Temple's bound for H₇⁶⁺ as a centred octahedron

Nucleus 1 (charge 1) is at the origin; nuclei 2–7 (charge 1) are 4 from the origin along ±x, ±y and ±z. They are held fixed. An electron in ℝ³, at distances r₁, …, r₇ from them, has H = −½Δ − 1/r₁ − … − 1/r₇ in atomic units. We enclose its ground energy E from a trial function's mean ⟨H⟩ and variance σ².

Bounds are rounded outwards (lower ones down, upper ones up), and gaps come from the printed numbers. Each basis's ⟨H⟩ and Eckart's numerator are rounded up, and ρ and Eckart's denominator down.

The point group Oh makes the sites within {2–7} equivalent. The distances, which the sums use unrounded, are
site | to 1 | to 2 | to 3 | to 4 | to 5 | to 6 | to 7 | others' charge/distance, summed | ⟨H⟩ in its 1s orbital
1 | 0 | 4 | 4 | 4 | 4 | 4 | 4 | 1.50 | −2.00
2 | 4 | 0 | 5.66 | 5.66 | 5.66 | 5.66 | 8 | 1.08 | −1.58

The ground state has no node, so the group leaves it unchanged, and all trial functions below are invariant too. If ρ is at most the next level of that symmetry, then ⟨(H−E)(H−ρ)⟩ ≥ 0, so E ≥ ⟨H⟩ − σ²/(ρ − ⟨H⟩) once ⟨H⟩ < ρ. Birman–Schwinger with N Sturmian shells on each of the 7 sites and a bounded tail certifies these floors under the first three such levels:
N | lowest | second | third | time
2 | −4.51 | −4.50 | −3.15 | 10 ms
4 | −2.45 | −2.43 | −1.76 | 9 ms
6 | −2.08 | −1.81 | −1.38 | 10 ms
8 | −2.03 | −1.66 | −1.21 | 20 ms
12 | −2.01 | −1.61 | −1.14 | 50 ms
20 | −2.005 | −1.596 | −1.116 | 0.6 s
So take ρ = −1.6.

As a first trial function u, add up
3e^(−0.1r₁²) + 10e^(−0.5r₁²) + 8e^(−3r₁²);
e^(−0.5rᵢ²) + e^(−3rᵢ²) for i = 2–7.
With T = −½Δ and V = T − H, normalized u has ⟨T⟩ = 0.456, ⟨V⟩ = 2.446, ‖Tu‖² = 0.877, 2⟨Tu,Vu⟩ = 3.564 and ⟨V²⟩ = 6.882. So ⟨H⟩ is in [−1.990, −1.989] and σ² = ‖Hu‖² − ⟨H⟩² ≈ 0.877 − 3.564 + 6.882 − 3.959, from unrounded integrals, is at most 0.237, which gives E ≥ −1.990 − 0.237/0.389 ≥ −2.60.

Now give each site Gaussians with exponents 0.025×2.5ʲ, j = 0–31 for s, 1–10 for p, 1–6 for d and 2–4 for f, and keep their combinations of that symmetry; the interval integrals take 4.7 s. Temple uses the Ritz vector, and Lehmann's bound is Temple's maximized over the basis, which grows in j or in angular momentum, whichever gives the smaller σ². The split is the percentage of σ² within 0.12 of a site, from 0.12 to 1.2, and beyond 1.2 (uncertified).
basis | size | ⟨H⟩ | σ² ≤ | split | Temple | Lehmann | its gap/(−E)
s, j≤3 | 8 | −1.958 | 0.267 | 39/53/8 | −2.71 | −2.43 | 24%
s, j≤6 | 14 | −2.001 | 0.183 | 87/12/1 | −2.46 | −2.28 | 14%
s, j≤10 | 22 | −2.0027 | 0.0375 | 95/3/2 | −2.096 | −2.080 | 3.9%
s, j≤15 | 32 | −2.0028 | 0.00537 | 71/14/15 | −2.017 | −2.016 | 0.66%
s, j≤20 | 42 | −2.00280 | 0.00197 | 21/38/41 | −2.0077 | −2.0065 | 0.18%
sp, j≤20 | 52 | −2.00335 | 0.000738 | 55/11/34 | −2.0052 | −2.0051 | 0.087%
sp, j≤25 | 62 | −2.003358 | 0.000390 | 14/21/65 | −2.00433 | −2.00422 | 0.043%
spd, j≤25 | 68 | −2.003443 | 0.000145 | 35/15/50 | −2.00381 | −2.00372 | 0.014%
spdf, j≤25 | 71 | −2.003458 | 7.48×10⁻⁵ | 59/13/28 | −2.00365 | −2.00361 | 0.0076%
spdf, j≤31 | 83 | −2.0034588 | 3.94×10⁻⁵ | 22/25/53 | −2.003557 | −2.003518 | 0.0030%
In the last row Temple's bound is 3.94×10⁻⁵/0.403 ≈ 9.8×10⁻⁵ under ⟨H⟩, and beats the Sturmian floor −2.005.

Raising the top exponent from 238 to 23283 divides σ² by 7.0 and lifts Temple's bound by 0.079, while the unrounded ⟨H⟩ moves by 6×10⁻⁶. A missing cusp costs variance in proportion to (charge × ψ)² at the site. The best ψ has |ψ| = 0.56 at {1} and |ψ| = 0.042 at {2–7}, which, counting every site, predicts shares of 97% and 3%; within 0.12 of the sites, the row s, j≤10 has 97% and 3%.

Leaving out some of the 83 functions moves the two unrounded bounds as follows:
left out | ⟨H⟩ rises by | Lehmann falls by
j>10 | 5.8×10⁻⁶ | 0.068
exponents up to 0.0625 | 3.6×10⁻⁶ | 3.2×10⁻⁵
p | 0.00058 | 0.0012
d | 9.3×10⁻⁵ | 0.00055
f | 1.6×10⁻⁵ | 0.00011
those on {1} | 0.086 | 0.034
those on {2–7} | 0.0052 | 0.0026

The second level's floor from N = 4, −2.43, is under E itself and can't serve as ρ. With ρ = −1.81 from N = 6, Temple's last gap would be 0.00020 in place of 9.8×10⁻⁵. Ignoring symmetry, ρ couldn't exceed the first excited level, about −1.641 (uncertified), which would widen the gap at least 1.1-fold. Lehmann's method with two levels under ρ = −1.12 gives E ≥ −2.003485. Its floor for the second level of this symmetry, with the second Ritz value, puts that level in [−1.591855, −1.591818], which is [0.411603, 0.411667] above E. By Eckart's inequality, at most (⟨H⟩ − E)/(ρ − E) ≤ 2.7×10⁻⁵/0.403 ≤ 6.7×10⁻⁵ of the last Ritz vector's squared norm lies outside the true state. Altogether −2.003485 ≤ E ≤ −2.0034588.